O(3) quantum rotors on the breathing kagome lattice

Each site of the infinite breathing kagome lattice (up and down triangles share corners) has a unit vector n with 3 components, whose squared angular momentum L² has levels l(l + 1). A site has 2 up bonds and 2 down bonds.
H = ½ Σ L_i² − (2/3) Σ_up n_i·n_j − (1/3) Σ_down n_i·n_j.
Bound the ground-state energy per site, e.

Bounds are rounded outwards (lower ones down, upper ones up). Gaps come from the printed bounds.

Write the coupling as −n·γn, where the matrix γ has 1/3 on up bonds and 1/6 on down bonds. Then −1 ≤ γ ≤ 1, and dropping L² gives e ≥ −1. Next give each bond the share |γ_ij| of its ends' kinetic energy. Its ground state is rotation invariant, and there it is |γ_ij| times the pendulum L² − 2 cos θ, with cos θ = n_i·n_j, which is tridiagonal on the zonal harmonics C_l, since cos θ C_l = ((l + 1)C_(l+1) + l C_(l−1))/(2l + 1). Its off-diagonal entries are negative, so putting any positive numbers in place of the C_l bounds it by the least ratio of a row's value to its C_l. Successive ratios C_l/C_(l−1) = 0.279, 0.124, 0.0751, 1, 1, … give at least −0.558. The shares add up to ½ per site, so e ≥ −0.279.

Completing a square gives L_i² ≥ div F_i − F_i² for any tangent field F_i. For a matrix B = b(γ), let F_i be the part of (Bn)_i tangent to the sphere, and s = n_i·(Bn)_i. Then L_i² ≥ 2(B_ii − s) + s² − (Bn)_i², and s² − 2s ≥ −1. What is left of H is a quadratic form in unit vectors, which its extreme eigenvalue bounds, so
e ≥ tr b − 1/2 − ½ max(b² + 2γ),
with the trace taken per site and the maximum over −1 ≤ γ ≤ 1. Closed walks, with steps u = 1/3 and v = 1/6, give tr γ² = 2u² + 2v² = 5/18, tr γ³ = 2u³ + 2v³ = 1/12, tr γ⁴ = 6u⁴ + 16u²v² + 6v⁴ = 83/648, tr γ⁵ = 10u⁵ + 20u³v² + 20u²v³ + 10v⁵ = 95/1296 and tr γ⁶ = 22u⁶ + 96u⁴v² + 28u³v³ + 96u²v⁴ + 22v⁶ ≈ 0.0766, while tr γ = 0.
b = 1.381 − 0.724γ has tr b = 1.381 and b² + 2γ = 1.907161 + 0.000312γ + 0.524176γ² ≤ 2.4317, so e ≥ −0.335.
b = 1.46 − 0.765γ − 0.284γ² has tr b ≈ 1.38111 and b² + 2γ = 2.1316 − 0.2338γ − 0.244055γ² + 0.43452γ³ + 0.080656γ⁴ ≤ 2.169, so e ≥ −0.204.
b = 1.46 − 0.704γ − 0.26γ² − 0.129γ³ has tr b ≈ 1.37703 and b² + 2γ = 2.1316 − 0.05568γ − 0.263584γ² − 0.0106γ³ + 0.249232γ⁴ + 0.06708γ⁵ + 0.016641γ⁶ ≤ 2.1347, so e ≥ −0.191.
The spherical model's b = √(2 − 2γ) has tr b ≥ 1.3387 by Gauss quadrature, so e ≥ −0.162, which is the spin-wave energy less 1/2.

From above, independent rotors with |ψ|² = exp(κ cos θ) have ⟨cos θ⟩ = m(κ) = coth κ − 1/κ and energy ¼κm − m². At κ = 1.5, m = 0.4381 and e ≤ −0.027. Let h = 2γn. The Jastrow state |ψ|² = exp(½β Σ n·h) has, by parts, the energy (¼β − ½)⟨n·h⟩. Take β = 0.84. Given the neighbours, n·h has the mean |h|m(β|h|). As m(x)/x falls, |h| ≤ 2, and ⟨h²⟩ ≥ 10/9 by Griffiths' inequality, ⟨n·h⟩ ≥ (5/9)m(1.68) ≥ 0.2648, and e ≤ −0.076. Let |ψ|² be the distribution of the directions of Gaussian vectors, each component with covariance R = (2 + 0.31 − 2γ)^(−1/2). Their correlation ρ ≥ 0.2199 and 0.1134 across bonds gives ⟨n_i·n_j⟩ = (8/(3π))ρ ₂F₁(½, ½; 5/2; ρ²) ≥ 0.1875 and 0.09638. The kinetic energy is ⅛ of the Fisher information under rotations, which forgetting the lengths can't raise. So it is at most ¾(R_ii (R⁻¹)_ii − 1) ≤ 0.08136, and e ≤ 0.08136 − 2/3 × 0.1875 − 1/3 × 0.09638 ≤ −0.075.

The table collects the lower bounds, by the degree of b. Gaps to −0.076 are relative to the best trial state's |e|, 0.076.
method | e ≥ | gap | seconds
single bonds | −0.279 | 267% | –
degree 1 | −0.335 | 341% | 0.007
degree 2 | −0.204 | 168% | 0.01
degree 3 | −0.191 | 151% | 0.01
degree 5 | −0.169 | 122% | 0.01
degree 8 | −0.164 | 116% | 0.07
square root | −0.162 | 113% | 0.1
So −0.162 ≤ e ≤ −0.076. Second-order perturbation theory gives −(4/9 + 1/9)/6 ≈ −0.093, which isn't excluded. Spin waves give −1 + 1.339 ≈ 0.34, above a trial state.

With the coupling scaled, and the better lower bound's gap relative to the size of the upper bound:
factor | e ≥ (bonds) | e ≥ (square root) | e ≤ | state | gap
1/8 | −0.00521 | −0.00225 | −0.00144 | Jastrow | 56%
1/4 | −0.0206 | −0.0093 | −0.0056 | Jastrow | 66%
1/2 | −0.0791 | −0.0389 | −0.0218 | Jastrow | 78%
2 | −0.855 | −0.607 | −0.401 | product | 51%
4 | −2.262 | −1.823 | −1.560 | product | 17%
16 | −12.26 | −11.15 | −10.72 | product | 4.0%